24 particles with the Coulomb repulsion 1/r in a periodic 3D cell

24 identical classical particles lie in a periodic cell of volume 24, which is a right prism over a 60° rhombus, with c/a = √(8/3). They and their images interact by v(r) = 1/r, in a uniform neutralizing background. Enclose e₀, the least value of the energy per particle e.

Bounds, including those on the frustration, are rounded outwards (lower ones down, upper ones up). Gaps come from the printed bounds.

The edges are 2.57, 2.57, 4.196, and the wave exp(2πik·x) with indices (n₁ n₂ n₃) has k² = q/158.493, where q = 32n₁² + 32n₂² + 9n₃² − 32n₁n₂. Take Ewald's split v = s + w with s = erfc(√π r)/r, and let a hat denote the Fourier transform. Then e = b + ½ Σ s(r) + ½ Σ m ŵ(k). The first sum is over a particle's partners and images, averaged over particles, and the second over k ≠ 0, with m = |Σ exp(2πik·x)|²/576. The constant is b = [−ŝ(0) − w(0)]/2 = −1.5. Both sums are nonnegative, and a particle's own images give 1.38×10⁻¹⁰, so e₀ ≥ −1.5000.

A Bravais lattice fits if its reciprocal basis has integer indices with determinant ±24. The best found are:
basis | q | first three r (partners) | ½ Σ s | ½ Σ m ŵ | e, at most
(1 2 3) (2 0 3) (2 0 −3) | 177, 209, 209 | 1.101 (8), 1.113 (2), 1.285 (2) | 0.02718 | 0.03038 | −1.44244
(2 2 2) (1 −1 −3) (1 2 −3) | 164, 177, 177 | 1.02 (2), 1.042 (2), 1.097 (2) | 0.03038 | 0.03411 | −1.43551
(2 0 −2) (1 2 3) (1 2 −3) | 164, 177, 177 | 1.02 (4), 1.113 (2), 1.205 (4) | 0.031000 | 0.034462 | −1.43453
(2 2 −2) (1 −1 −3) (1 0 4) | 164, 177, 176 | 1.02 (2), 1.042 (2), 1.047 (2) | 0.03145 | 0.03479 | −1.43376
None of 304 numerical descents beats the first.

Following Delsarte and Yudin, move a function g(x) = Σ g_k cos(2πk·x)/24 from the first sum to the second. Both stay nonnegative if g lies below s summed over images and g_k ≥ −ŵ(k), and the bound rises by [g₀ − g(0)]/2. Linear programs find g, and Taylor bounds on boxes prove the inequality. Gaps are relative to the 0.0576 between b and the upper bound. Unused waves have g_k = 0, so their ½ Σ m ŵ is dropped, which is listed for the best trial on the same scale. The relaxed (dual) optimum can give an unused wave an impossible m ≤ −0.002, and the first with k² < 5.5 is named.
q up to | waves | lower bound | gap | dropped | violated | seconds
41 | 22 | −1.4941 | 90% | 53% | m(1 1 2) = −0.30 | 0.2
113 | 66 | −1.4762 | 59% | 53% | m(2 2 0) = −0.034 | 0.3
177 | 134 | −1.4642 | 38% | 23% | m(3 2 2) = −0.076 | 0.5
384 | 378 | −1.44379 | 2.3% | under 0.1% | m(4 2 1) = −0.069 | 1.8
576 | 700 | −1.44323 | 1.4% | under 0.1% | m(5 3 0) = −0.022 | 5.9
761 | 1098 | −1.44315 | 1.2% | under 0.1% | m(5 5 0) = −0.034 | 7.5
So −1.44315 ≤ e₀ ≤ −1.44244.

Some waves of the best certificate, with m averaged over those related by symmetry (uncertified; 0 means zero within the solvers' tolerance):
indices | number | q | k | ŵ | ŵ + g_k | m, relaxed | m, trial
(0 0 1) | 2 | 9 | 0.238 | 4.69 | 4.71 | 0 | 0
(1 1 0) | 6 | 32 | 0.449 | 0.836 | 0.833 | 0 | 0
(0 0 2) | 2 | 36 | 0.477 | 0.687 | 0.683 | 0 | 0
(2 1 0) | 6 | 96 | 0.778 | 0.0784 | 0.0530 | 0 | 0
(2 1 1) | 12 | 105 | 0.814 | 0.0599 | 0.0362 | 0 | 0
(1 1 3) | 12 | 113 | 0.844 | 0.0475 | 0.0293 | 0 | 0
(2 2 0) | 6 | 128 | 0.899 | 0.0312 | 0.0119 | 0 | 0
(2 1 2) | 12 | 132 | 0.913 | 0.0279 | 0.00982 | 0 | 0
(2 2 1) | 12 | 137 | 0.930 | 0.0244 | 0.00772 | 0 | 0
(0 0 4) | 2 | 144 | 0.953 | 0.0202 | 0.0104 | 0 | 0
(2 2 2) | 12 | 164 | 1.017 | 0.0119 | 0.00095 | 0 | 0
(1 1 4) | 12 | 176 | 1.054 | 0.00876 | 0 | 0.070 | 0
(2 1 3) | 12 | 177 | 1.057 | 0.00853 | 0 | 0.26 | 0.33
(2 2 3) | 12 | 209 | 1.148 | 0.00383 | 0 | 0.27 | 0.33
(3 2 0) | 12 | 224 | 1.189 | 0.00266 | 0 | 0.27 | 0.33
(0 0 5) | 2 | 225 | 1.191 | 0.00259 | 0 | 0.027 | 0
(3 2 1) | 24 | 233 | 1.212 | 0.00214 | 0 | 0.073 | 0
(2 1 4) | 12 | 240 | 1.231 | 0.00181 | 0.00022 | 0 | 0
(1 1 5) | 12 | 257 | 1.273 | 0.00120 | 0 | 0.0016 | 0
(3 2 2) | 24 | 260 | 1.281 | 0.00112 | 0 | 0.018 | 0
Over all waves, and from unrounded values, the trial's ½ Σ (ŵ + g_k) m is under 1% of the gap, and its pairs' s − g is the rest.

The infinite bcc crystal has e = −1.44423. This cell provably frustrates it, by between 0.0010 and 0.0018 per particle.